Contact forces on a line: energy bounds for ABC with masses 2 : 4 : 1

Particles on a continuous line, at zero total momentum, have H = Σpᵢ²/2mᵢ − Σgᵢⱼ δ(xᵢ − xⱼ), with ħ = 1, masses m_A = 2, m_B = 4 and m_C = 1, and couplings g_AC = 3, g_BC = 2 and g_AB = 1, 2 or 5. Bound the bottom E of the spectrum of ABC, and test its stability.

Bounds given as decimals are rounded outwards (lower ones down, upper ones up), and decimal values of ε down. Percentages come from the printed numbers.

Pairs. If the kinetic energy is shared out as Σaᵢⱼpᵢⱼ², with pᵢⱼ conjugate to xᵢ − xⱼ, each attractive pair contributes at least −g²/4a. With μ the reduced mass, the naive a = 1/(4μ) drops the pairs' overall motion, and Hall and Post's a = (mᵢ + mⱼ)/(2μΣm) does not. Their optimized version also mixes spectators' momenta into each pᵢⱼ (particles are numbered alphabetically). Percentages are gaps to the best upper bound, relative to its size.
For g_AB = 1, the attractive pairs AB, AC and BC get a = (3/16, 3/8, 5/16) and E ≥ −4/3 − 6 − 16/5 = −158/15 (52%), or a = (9/28, 9/28, 25/56) and E ≥ −7/9 − 7 − 56/25 ≥ −10.018 (45%). With p₁₂ = (p₁ − p₂)/2, p₁₃ = (p₁ − p₃)/2 + (1/16)p₂ and p₂₃ = (p₂ − p₃)/2 + (1/16)p₁, the shares can be a = (0.18880, 0.57782, 0.39497), rounded down, and E ≥ −7.750 (12%).
For g_AB = 2, the attractive pairs AB, AC and BC get a = (3/16, 3/8, 5/16) and E ≥ −16/3 − 6 − 16/5 = −218/15 (50%), or a = (9/28, 9/28, 25/56) and E ≥ −28/9 − 7 − 56/25 ≥ −12.352 (27%). With p₁₂ = (p₁ − p₂)/2 − (1/38)p₃, p₁₃ = (p₁ − p₃)/2 + (9/58)p₂ and p₂₃ = (p₂ − p₃)/2 + (5/28)p₁, the shares can be a = (0.2784, 0.5158, 0.3411), rounded down, and E ≥ −10.886 (12%).
For g_AB = 5, the attractive pairs AB, AC and BC get a = (3/16, 3/8, 5/16) and E ≥ −100/3 − 6 − 16/5 = −638/15 (70%), or a = (9/28, 9/28, 25/56) and E ≥ −175/9 − 7 − 56/25 ≥ −28.69 (15%). With p₁₂ = (p₁ − p₂)/2 − (1/12)p₃, p₁₃ = (p₁ − p₃)/2 + (15/44)p₂ and p₂₃ = (p₂ − p₃)/2 + (8/21)p₁, the shares can be a = (0.3605, 0.4229, 0.2633), rounded down, and E ≥ −26.46 (5.8%).

Orderings. Cut space into the orderings of the particles, and split each contact's g into shares y and y′ for the two orderings that meet there. In one ordering, give the particles numbers u that step up by y from left to right. Completing the squares |∂ᵢΨ + 2mᵢuᵢΨ|², with Σmu shifted to 0, absorbs those shares and leaves the energy ε = −2[Σmu² − (Σmu)²/Σm], so E ≥ min ε. One choice is y = g/2. Another is Barta's, 2mᵢuᵢ = −∂ᵢ ln ψ for ψ = exp(−Σκᵢⱼ|xᵢ − xⱼ|) with κ = μg, and then ε is ψ's local energy. Mirror images are counted together.
For g_AB = 1, κ = 4/3 (AB), 2 (AC) and 8/5 (BC).
ordering | ε for y = g/2 | 2mu from ψ | its ε
ABC | −3 | −10/3, −4/15, 18/5 | −139/15
ACB | −117/7 | −10/3, 2/5, 44/15 | −59/15
BAC | −45/7 | −44/15, −2/3, 18/5 | −23/3
Halving is limited by ACB, where u = (0, 3/2, 5/2) and E ≥ −2[109/4 − (23/2)²/7] = −117/7 (141%). Barta's choice is limited by ABC, and gives E ≥ −139/15 (34%).
For g_AB = 2, κ = 8/3 (AB), 2 (AC) and 8/5 (BC).
ordering | ε for y = g/2 | 2mu from ψ | its ε
ABC | −40/7 | −14/3, 16/15, 18/5 | −181/15
ACB | −117/7 | −14/3, 2/5, 64/15 | −39/5
BAC | −75/7 | −64/15, 2/3, 18/5 | −133/15
Halving is limited by ACB, where u = (0, 3/2, 5/2) and E ≥ −2[109/4 − (23/2)²/7] = −117/7 (72%). Barta's choice is limited by ABC, and gives E ≥ −181/15 (24%).
For g_AB = 5, κ = 20/3 (AB), 2 (AC) and 8/5 (BC).
ordering | ε for y = g/2 | 2mu from ψ | its ε
ABC | −157/7 | −26/3, 76/15, 18/5 | −427/15
ACB | −117/7 | −26/3, 2/5, 124/15 | −137/5
BAC | −237/7 | −124/15, 14/3, 18/5 | −307/15
Halving is limited by BAC, where u = (0, 5/2, 4) and E ≥ −2[57/2 − 9²/7] = −237/7 (35%). Barta's choice is limited by ABC, and gives E ≥ −427/15 (14%).

Best shares. Maximizing min ε, with y + y′ ≥ g at each contact, is a convex problem, whose solution is rounded here. The last column compares its multipliers with the orderings' probabilities in the best one-term trial state, each rounded so that they add up to 1. For g_AB = 1:
ordering | y | ε | probability
ABC | 0.71, 1.58 | −7.002 | 0.369 / 0.320
ACB | 1.2, 0.42 | −7.024 | 0.276 / 0.330
BAC | 0.29, 1.8 | −7.036 | 0.355 / 0.350
So E ≥ −7.036, and with six decimals in y, E ≥ −7.020 (1.4%, 0.05 s).
For g_AB = 2:
ordering | y | ε | probability
ABC | 1.18, 1.48 | −9.730 | 0.391 / 0.354
ACB | 1.39, 0.52 | −9.752 | 0.254 / 0.276
BAC | 0.82, 1.61 | −9.767 | 0.355 / 0.370
So E ≥ −9.767, and with six decimals in y, E ≥ −9.749 (0.41%, 0.01 s).
For g_AB = 5:
ordering | y | ε | probability
ABC | 2.6, 1.16 | −25.07 | 0.430 / 0.413
ACB | 2.22, 0.84 | −25.03 | 0.188 / 0.179
BAC | 2.4, 0.78 | −25.08 | 0.382 / 0.408
So E ≥ −25.08, and with six decimals in y, E ≥ −25.061 (0.24%, 0.01 s).

Upper bounds. The state exp(−Σ c × gap between neighbours) is continuous if each rate c depends only on the two groups that the gap separates, and an ordering then has weight Π1/c, as does its mirror image.
For g_AB = 1, ψ has c = 10/3 (A|BC), 44/15 (B|AC) and 18/5 (C|AB), and the weighted mean of its ε gives E ≤ −6.780. Rates (3.6, 3.3, 3.4) give −6.872, and a sum of six such terms gives −6.922 (0.5 s).
For g_AB = 2, ψ has c = 14/3 (A|BC), 64/15 (B|AC) and 18/5 (C|AB), and the weighted mean of its ε gives E ≤ −9.649. Rates (4.7, 4.5, 3.5) give −9.681, and a sum of six such terms gives −9.709 (0.4 s).
For g_AB = 5, ψ has c = 26/3 (A|BC), 124/15 (B|AC) and 18/5 (C|AB), and the weighted mean of its ε gives E ≤ −24.90. Rates (8.4, 8.5, 3.7) give −24.963, and a sum of six such terms gives −25.001 (0.9 s).

Result. The same method bounds the fragments, whose energies are the break-up thresholds. For g_AB = 1, −7.020 ≤ E ≤ −6.922. The thresholds obey E(AC) ≥ −3, E(BC) ≥ −8/5 and E(AB) ≥ −2/3, so ABC is stable by at least 3.9. For g_AB = 2, −9.749 ≤ E ≤ −9.709. The thresholds obey E(AC) ≥ −3, E(AB) ≥ −8/3 and E(BC) ≥ −8/5, so ABC is stable by at least 6.7. For g_AB = 5, −25.061 ≤ E ≤ −25.001. The thresholds obey E(AB) ≥ −50/3, E(AC) ≥ −3 and E(BC) ≥ −8/5, so ABC is stable by at least 8.3.